Sum-rule bounds on the Van Vleck susceptibility of GeS

GeS has a bond of 2.03 Å, with z pointing from Ge to S. Ĥ is the Coulomb Hamiltonian of 8 electrons (40 more are frozen) in 8 orbitals: 11σ² 12σ² 5π⁴ of Hartree–Fock (RHF) in aug-cc-pVDZ, and the 4 virtual combinations spanning their coupled response to a magnetic field along x. Its rounded integrals define a finite-basis problem, not the continuum one. Energies are in Eh, with totals counted from E(RHF) = −2472.907 Eh. The Fock levels are 11σ −0.588 (60% on Ge), 12σ −0.385 (58% on Ge), 5π −0.376 (79% on S), v₁ 0.024 (80% on Ge), v₂ 0.363, v₃ 0.409 and v₄ 0.419. Percentages are uncertified weights of orbitals on atoms and, below, of vectors in excitations i → a of the RHF determinant (only the largest are listed).

ψ is the lowest of 480 ¹A₁ states (in C₂v). An excited state n, at ω above it, has strength s = |⟨n|L_x|ψ⟩|², with the electrons' angular momentum taken about the centre of nuclear charge. Bound ξ_xx = ½Σs/ω in atomic units, from the sums m_k = Σsωᵏ, which are expectation values in ψ, and a sharp floor under ω. Bounds are rounded outwards. Widths are taken from the printed bounds; other table entries, intermediate steps and diagnostics use unrounded values.

L_x takes ψ into 444 excited ¹B₂ states, as 32% 5π → v₂, 31% 12σ → v₁ and 20% 5π → v₄. The lowest (94% 12σ → v₁) has ω ≥ Δ = 0.178. Both ψ and Δ come from an untimed diagonalization, and are then verified. The sums are m₀ = 10.2277, m₁ = 5.09237, m₂ = 3.08048 and m₃ = 2.03409. Putting every ω at Δ gives Unsöld's ξ_xx ≤ ½m₀/Δ = 5.1139/0.178 ≈ 28.8. The mean is a₁ = m₁/m₀ = 0.49790, so by convexity ξ_xx ≥ 5.1139/0.49790 ≈ 10.2. With the variance b₁² = m₂/m₀ − a₁² ≈ 0.05329, the worst case is a 2×2 matrix with elements a₁, b₁ and a* that has one level at Δ. That needs a* = 0.178 + 0.05329/(0.49790 − 0.178) ≈ 0.3446, so ξ_xx ≤ 5.1139/(0.49790 − 0.05329/0.3446) ≈ 14.9. From m₃ the true element is a₂ ≈ 0.4201, and 5.1139/(0.49790 − 0.05329/0.4201) ≈ 13.78 is a lower bound again. In general the sums through m_2k fix k Lanczos steps, and ξ_xx = ½m₀/(a₁ − b₁²/(a₂ − b₂²/…)). As the derivatives of 1/ω alternate in sign, this is too low when cut off after a_k (Gauss), and too high when closed by the a* that puts a pole at Δ (Radau):
k | a_k | b_k | a* | ξ_xx ≥ | ≤ | width/middle
1 | 0.4979 | 0.2308 | 0.3446 | 10.2 | 14.9 | 37%
2 | 0.4201 | 0.2389 | 0.9334 | 13.78 | 14.64 | 6.1%
3 | 1.294 | 0.5620 | 1.053 | 14.35 | 14.57 | 1.5%
4 | 1.313 | 0.4395 | 0.9215 | 14.515 | 14.557 | 0.29%
5 | 1.322 | 0.6013 | 1.081 | 14.542 | 14.554 | 0.082%
6 | 1.939 | 0.8901 | 1.101 | 14.5472 | 14.5515 | 0.030%

The 6 steps take 5 ms. At k = 2, Gauss puts the rounded strengths 4.26 at 0.225 and 5.96 at 0.693, and Radau 3.29 at 0.178, 6.64 at 0.631 and 0.31 at 1.042. The uncertified spectrum's main lines are 3.19 at 0.179 (94% 12σ → v₁), 2.81 at 0.617 (24% 12σ → v₃) and 1.28 at 0.693 (24% 12σ 5π → v₁ v₃). Radau's pole at Δ gives 63% of its bound, and the real level 61% of ξ_xx. The upper side has 9.8% of the unrounded slack.

For comparison, coupled Hartree–Fock with all electrons and all of aug-cc-pVDZ gives ξ_xx = 17.6 (uncertified).

Changing Ge–S from 2.03 Å, with new orbitals:
Ge–S | Δ | m₀ | a₁ | b₁ | ξ_xx at k = 1 | at k = 6
2.40 Å | 0.124 | 11.66 | 0.4089 | 0.215 | [14.2, 23.6] | [21.823, 21.847]
2.70 Å | 0.088 | 10.46 | 0.3582 | 0.225 | [14.6, 30.1] | [26.74, 26.88]

So ξ_xx rises at each step from 2.03 Å to 2.70 Å.